Bazley's bounds for two charged anyons with statistics parameter 1/3 in a trap

Two anyons in a plane gain the phase exp(iπα), α = 1/3, on exchange, and their wavefunction vanishes at contact. They have H = ½(p₁² + p₂² + r₁² + r₂²) + V in oscillator units, with V = 3/r at distance r. E is the lowest level with relative angular momentum −2 + α and an unexcited centre of mass.

Bounds are rounded outwards (lower ones down, upper ones up). Gaps and other percentages come from the printed numbers.

Write the state as f(r) times the free r^(5/3) exp(−r²/4). On f, H = 11/3 + K + V, and means ⟨…⟩ have the weight r^(13/3) exp(−r²/2). Here Krᵏ = k rᵏ − k(k + 10/3) rᵏ⁻², so Kr² = −32/3 + 2r² and Kr⁴ = −(88/3)r² + 4r⁴. ⟨Krᵏ⟩ = 0 and ⟨r⟩ = μ = √2 Γ(19/6)/Γ(8/3) ≈ 2.204228 give ⟨r⁻¹⟩ = (3/13)μ, ⟨r²⟩ = 16/3, ⟨r³⟩ = (19/3)μ, ⟨r⁴⟩ = 352/9, ⟨r⁵⟩ = (475/9)μ, ⟨r⁶⟩ = 9856/27, ⟨r⁷⟩ = (14725/27)μ, ⟨r⁸⟩ = 335104/81 and ⟨r⁹⟩ = (544825/81)μ.

K has eigenfunctions f₀ = 1, f₁ = 1 − (3/16)r² and f₂ = 1 − (3/8)r² + (9/352)r⁴, at 0, 2 and 4, and ⟨f₁²⟩ = ⟨1 − (3/8)r² + (9/256)r⁴⟩ = 1 − 2 + 11/8 = 3/8 and ⟨f₂²⟩ = ⟨1 − (3/4)r² + (135/704)r⁴ − (27/1408)r⁶ + (81/123904)r⁸⟩ = 1 − 4 + 15/2 − 7 + 119/44 = 9/44. If P projects on the first n, Schwarz's inequality gives Bazley's V ≥ P(PV⁻¹P)⁻¹P. K plus this smaller operator is an n × n matrix with all other levels untouched, so its levels are lower bounds. V⁻¹ = r/3 needs
⟨f₀|r|f₀⟩ = ⟨r⟩ = μ
⟨f₀|r|f₁⟩ = ⟨r − (3/16)r³⟩ = μ − (19/16)μ = −(3/16)μ
⟨f₁|r|f₁⟩ = ⟨r − (3/8)r³ + (9/256)r⁵⟩ = μ − (19/8)μ + (475/256)μ = (123/256)μ
⟨f₀|r|f₂⟩ = ⟨r − (3/8)r³ + (9/352)r⁵⟩ = μ − (19/8)μ + (475/352)μ = −(9/352)μ
⟨f₁|r|f₂⟩ = ⟨r − (9/16)r³ + (135/1408)r⁵ − (27/5632)r⁷⟩ = μ − (57/16)μ + (7125/1408)μ − (14725/5632)μ = −(657/5632)μ
⟨f₂|r|f₂⟩ = ⟨r − (3/4)r³ + (135/704)r⁵ − (27/1408)r⁷ + (81/123904)r⁹⟩ = μ − (19/4)μ + (7125/704)μ − (14725/1408)μ + (544825/123904)μ = (38385/123904)μ.
Normalized, V⁻¹ ≈ [[0.7347, −0.2250, −0.04154], [−0.2250, 0.9414, −0.3095], [−0.04154, −0.3095, 1.113]], which is inverted before rounding.
n = 1 gives the level 3/(μ) ≈ 1.361 < 2, so E − 11/3 ≥ 1.361.
For n = 2, inverting and adding K gives [[1.4685, 0.3509], [0.3509, 3.1461]], with lowest eigenvalue 2.3073 − √(0.8388² + 0.3509²) ≈ 1.398 < 4, so E − 11/3 ≥ 1.398.
For n = 3, inverting and adding K gives [[1.4975, 0.4141, 0.1711], [0.4141, 3.2837, 0.3724], [0.1711, 0.3724, 5.0086]], with lowest eigenvalue 1.404 < 6, so E − 11/3 ≥ 1.404.

From above, ⟨1/r − (3/16)r⟩ = (3/13)μ − (3/16)μ = (9/208)μ and ⟨1/r − (3/8)r + (9/256)r³⟩ = (3/13)μ − (3/8)μ + (57/256)μ = (261/3328)μ give the Ritz matrix [[1.526, 0.467], [0.467, 3.383]], with lowest eigenvalue 2.4545 − √(0.9285² + 0.467²) ≈ 1.415. Here are the bounds on E − 11/3, with gaps relative to V's shift of this level, about 1.41.
n | lower | upper | gap
1 | 1.361 | 1.527 | 12%
2 | 1.398 | 1.416 | 1.3%
4 | 1.4061 | 1.4097 | 0.26%
8 | 1.40819 | 1.40895 | 0.054%
16 | 1.40868 | 1.40886 | 0.013%
32 | 1.408800 | 1.408837 | 0.0026%
The last step divides the gap by 0.013/0.0026 ≈ 5.0 ≈ 2^2.3, and 91% of the rest is the lower bound's, measured from the middle of the final enclosure. Even functions miss the cusp f′(0)/f(0) = 9/13. Inner projections and Rayleigh–Ritz on 6 powers of r, odd ones included (20 ms), give 1.40883359203 ≤ E − 11/3 ≤ 1.40883359227. Altogether 5.07550025869 ≤ E ≤ 5.07550025894.